Three spin-½ fermions on a ring with a well

Three spin-½ fermions (ħ = m = 1) move in the continuum on a ring of circumference 12, with −6 ≤ x ≤ 6, in the potential v(x) = −0.5χ[−0.5, 0.5], where χ is 1 on its interval and 0 elsewhere. They have the Gaussian repulsion w(r) = exp(−r²) along the chord r = (12/π)|sin(πΔx/12)|. E is the lowest doublet without flux. What does a flux Φ of half a quantum do?

Bounds, including those on one-particle levels, are rounded outwards (lower ones down, upper ones up). Tabulated gaps come from the printed numbers.

The lowest one-particle levels are:
Φ | orbital | free wavenumber | energy to first order in v | certified at least
0 | 1 | 0 | 0 − 0.042 | −0.097
0 | 2, 3 | ±(1/6)π | 0.137 − 0.042 ± 0.040 | 0.073, 0.135
0 | 4, 5 | ±(1/3)π | 0.548 − 0.042 ± 0.034 | 0.482, 0.540
½ | 1, 2 | ±(1/12)π | 0.034 − 0.042 ± 0.041 | −0.093, 0.033
½ | 3, 4 | ±(1/4)π | 0.308 − 0.042 ± 0.038 | 0.242, 0.303
Dropping w gives E ≥ −2 × 0.097 + 0.073 = −0.121.

A preliminary trial state gives E ≤ 0.14. Bazley's inequality w ≥ P[P(w + c)⁻¹P]⁻¹P − c holds for any projection P and shift c > 0. If P keeps the orbital products with energy under the cutoff 0.14 + 3c, all others stay at or above 0.14, and a finite matrix gives the bound. Projected singly, the pairs in the orbitals (1,1,2), even or odd under exchange, would trade means for harmonic means:
pair | number | ⟨w⟩ | 1/⟨1/(w + 0.1)⟩ − 0.1
(1,1) even | 1 | 0.324 | 0.092
(1,2) odd | 1.5 | 0.0794 − 0.0718 ≈ 0.0076 | 0.0028
(1,2) even | 0.5 | 0.0794 + 0.0718 ≈ 0.1512 | 0.0285
First order is about −0.121 + 0.324 + 1.5 × 0.0076 + 0.5 × 0.1512 ≈ 0.290. The cutoff 0.44 keeps ten doublets and gives 0.032. The best trial state's main configurations in the first eight orbitals have these uncertified weights.
orbitals | energy | in that matrix's lowest state | in the best trial state
(1,1,2) | −2 × 0.097 + 0.073 = −0.121 | 0.9168 | 0.6484
(1,2,2) | −0.097 + 2 × 0.073 = 0.049 | 0.0599 | 0.1805
(1,3,3) | −0.097 + 2 × 0.135 = 0.173 | 0.0098 | 0.0473
(1,2,4) | −0.097 + 0.073 + 0.482 = 0.458 | left out | 0.0466
(2,3,3) | 0.073 + 2 × 0.135 = 0.343 | 0.0093 | 0.0365
(1,3,5) | −0.097 + 0.135 + 0.540 = 0.578 | left out | 0.0190
(1,1,4) | −2 × 0.097 + 0.482 = 0.288 | 0.0042 | 0.0045
all others | – | under 0.0005 | 0.0172

Rayleigh–Ritz gives upper bounds, and gaps are relative to w's effect, 0.257.
c | cutoff | states | lower | upper | gap | time
0.1 | 0.44 | 10 | 0.03 | 0.22 | 74% | 50 ms
0.3 | 1.04 | 33 | 0.104 | 0.149 | 18% | 50 ms
0.7 | 2.24 | 96 | 0.1288 | 0.1386 | 3.8% | 70 ms
1.5 | 4.64 | 284 | 0.13509 | 0.13593 | 0.33% | 0.12 s
3 | 9.14 | 776 | 0.135658 | 0.135694 | 0.014% | 0.51 s
At the fixed cutoff 4.64, c = 0.075 gives 0.12952, c = 0.75 gives 0.13446, c = 1.5 gives 0.13509 and c = 1.65 gives only the omitted states' 4.64 − 3 × 1.65 = −0.31. Altogether 0.135658 ≤ E ≤ 0.135694. Even without w, the enclosures of the orbital energies would leave a gap of 1.6×10⁻⁵.

The same method encloses the other states.
state | bound without w | main orbitals and weight | lower | upper | minus E
lowest quartet at Φ = 0 | 0.111 | (1,2,3), 99% | 0.1645626 | 0.1645721 | [0.0288686, 0.0289141]
lowest doublet at Φ = ½ | −0.153 | (1,1,2), 71% | 0.105384 | 0.105422 | [−0.030310, −0.030236]
lowest quartet at Φ = ½ | 0.182 | (1,2,3), 99% | 0.230238 | 0.230249 | [0.094544, 0.094591]
The flux lowers the ground state by between 0.030236 and 0.030310. The ground state is a doublet at both fluxes.

Other repulsions give:
w | ground state at Φ = 0 | at Φ = ½ | shift
0.1 exp(−r²) | doublet [−0.07992, −0.07987] | doublet [−0.11109, −0.11105] | [−0.03122, −0.03113]
0.25 exp(−r²) | doublet [−0.02676, −0.02666] | doublet [−0.05767, −0.05757] | [−0.03101, −0.03081]
0.5 exp(−r²) | doublet [0.04500, 0.04521] | doublet [0.01400, 0.01420] | [−0.03121, −0.03080]
1.5 exp(−r²) | quartet or doublet [0.18553, 0.18568] | doublet [0.15653, 0.15684] | [−0.02915, −0.02869]